Grand potential of free fermions on a three-dimensional net with coordination 4 and 6 at T = 1/2

The infinite net has sites A, B, C and D in each cell (r₁,r₂,r₃). The bonds are A–B, A–B(1,0,0), A–D(1,−1,0), A–D(0,−1,−1), B–B(0,0,1), B–C, B–C(−1,0,0), C–C(0,0,1), C–D, C–D(0,0,−1) and their translates, where a bare letter means cell 0. Spinless fermions hop with the one-particle matrix h, whose elements are −1 on every bond, with site energies 1 measured from the chemical potential. With Boltzmann's constant 1, bound W = 1/2 − T ln 2 − Ω, where Ω is the grand potential per site.

Bounds are rounded outwards (lower ones down, upper ones up), and the gaps between them come from the printed numbers. The factor by which the site weights grow is rounded up to a multiple of 1/2.

Over h's eigenvalues ε, Ω = ⟨ε⟩/2 − T⟨ln 2cosh(ε/2T)⟩. So W is the mean of g(x) = (1/2) ln cosh(√x) over the spectrum of x = h². As a sum of T ln(1 + x/ν²) over Matsubara frequencies ν, g has derivatives of alternating sign. The absolute entries of h map the site weights (2, 3, 3, 2) to (12, 19, 19, 12), at most 13/2 times as much, so x ≤ 169/4.

Summing the squares in a row of hᵏ gives the diagonal of h²ᵏ.
At A, h²: 5×1² = 5; h⁴: 5² + 5×2² + 14×1² = 59; h⁶: 3×13² + 2×10² + 6² + 2×4² + 6×3² + 21×2² + 28×1² = 941.
At B, h²: 7×1² = 7; h⁴: 7² + 12×2² + 14×1² = 111; h⁶: 19² + 2×17² + 2×16² + 2×13² + 2×6² + 8×5² + 10×3² + 14×2² + 30×1² = 2237.
At C, h²: 7×1² = 7; h⁴: 7² + 7×2² + 16×1² = 93; h⁶: 2×17² + 15² + 2×13² + 2×9² + 6² + 4×5² + 2×4² + 12×3² + 15×2² + 26×1² = 1665.
At D, h²: 5×1² = 5; h⁴: 5² + 2×2² + 16×1² = 49; h⁶: 11² + 2×10² + 2×9² + 4×3² + 14×2² + 36×1² = 611; h⁸: 49² + 2×29² + 2×19² + 2×17² + 4×16² + 6×15² + 2×12² + 4×6² + 16×4² + 16×3² + 30×2² + 44×1² = 8753.

For k = 0, 1, …, the moments mₖ = ⟨xᵏ⟩ begin 1, 6, 78, 2727/2, 27954, 632021, 30458643/2, 383148695. The means of (169/4 − x)xᵏ begin 145/4, 351/2, 1932, 237231/8, 1098071/2, 45894263/4.

A Gauss, Radau or Lobatto rule replaces the spectrum by a few weighted nodes with the same moments up to order K, fixing none, one or both ends of x's range as nodes. The others are the roots of a polynomial that is orthogonal under the weight which vanishes at those ends. The rule integrates a Hermite interpolant of g, whose remainder has one sign, so rules with a node at 0 give lower bounds and the others upper bounds.
K = 1: Lobatto gives (145/169) g(0) + (24/169) g(169/4), so W ≥ 0.412.
   Gauss gives g(6), so W ≤ 0.882.
K = 2: Radau gives (7/13) g(0) + (6/13) g(13), so W ≥ 0.672.
   Radau gives 0.96903 g(702/145) + 0.03097 g(169/4) ≈ 0.7362 + 0.0899, so W ≤ 0.827.
K = 3: Lobatto gives 0.48066 g(0) + 0.51029 g(1288/117) + 0.0090524 g(169/4) ≈ 0 + 0.670 + 0.026, so W ≥ 0.696.
   Gauss, from the roots of 28x² − 597x + 1398, gives 0.79193 g(2.6781) + 0.2081 g(18.64) ≈ 0.3883 + 0.3771, so W ≤ 0.766.
K = 4: Radau, from the roots of 932x² − 27276x + 142791, gives 0.3630 g(0) + 0.5313 g(6.828) + 0.1057 g(22.44) ≈ 0 + 0.511 + 0.214, so W ≥ 0.725.
   Radau, from the roots of 418504x² − 7849461x + 15697398, gives 0.74305 g(2.276) + 0.25406 g(16.48) + 0.0028854 g(169/4) ≈ 0.321 + 0.428 + 0.008, so W ≤ 0.757.
K = 5: Lobatto, from the roots of x² − 26.545x + 123.25, gives 0.3344 g(0) + 0.5291 g(5.999) + 0.1355 g(20.55) + 0.0009781 g(169/4) ≈ 0 + 0.4666 + 0.2602 + 0.0028, so W ≥ 0.729.
   Gauss, from the roots of 23922x³ − 896684x² + 7856448x − 9814983, gives 0.6127 g(1.494) + 0.3280 g(10.98) + 0.05927 g(25.01) ≈ 0.188 + 0.430 + 0.128, so W ≤ 0.746.

Gaps are relative to the last row's midpoint, W ≈ 0.740, and some odd K are skipped.
K | W ≥ | W ≤ | gap/W
6 | 0.7362 | 0.7437 | 1.0%
7 | 0.7371 | 0.7410 | 0.53%
8 | 0.7387 | 0.7407 | 0.27%
10 | 0.73943 | 0.73993 | 0.068%
12 | 0.73960 | 0.73975 | 0.020%
14 | 0.739648 | 0.739687 | 0.0053%
These rules and 14 exact moments took 0.6 s. The high-temperature series begins 3/2 − 13/4 + 303/20 − 26401/280 ≈ −80.89, with growing terms. Over a range of T, K = 8 gives:
T | W ≥ | W ≤
2 | 0.335021 | 0.335022
1 | 0.542945 | 0.542973
1/2 | 0.7387 | 0.7407
1/4 | 0.869 | 0.883
1/8 | 0.938 | 0.967

The derivatives of ½√x tanh(√x/2T) and of √x alternate too. At K = 14, the first gives the energy −0.48471 ≤ ⟨H − μN⟩ ≤ −0.48437 per site, hence for the entropy s = (⟨H − μN⟩ − Ω)/T, 0.20302 ≤ s ≤ 0.20379. The second gives −0.546 ≤ Ω ≤ −0.530 at T = 0.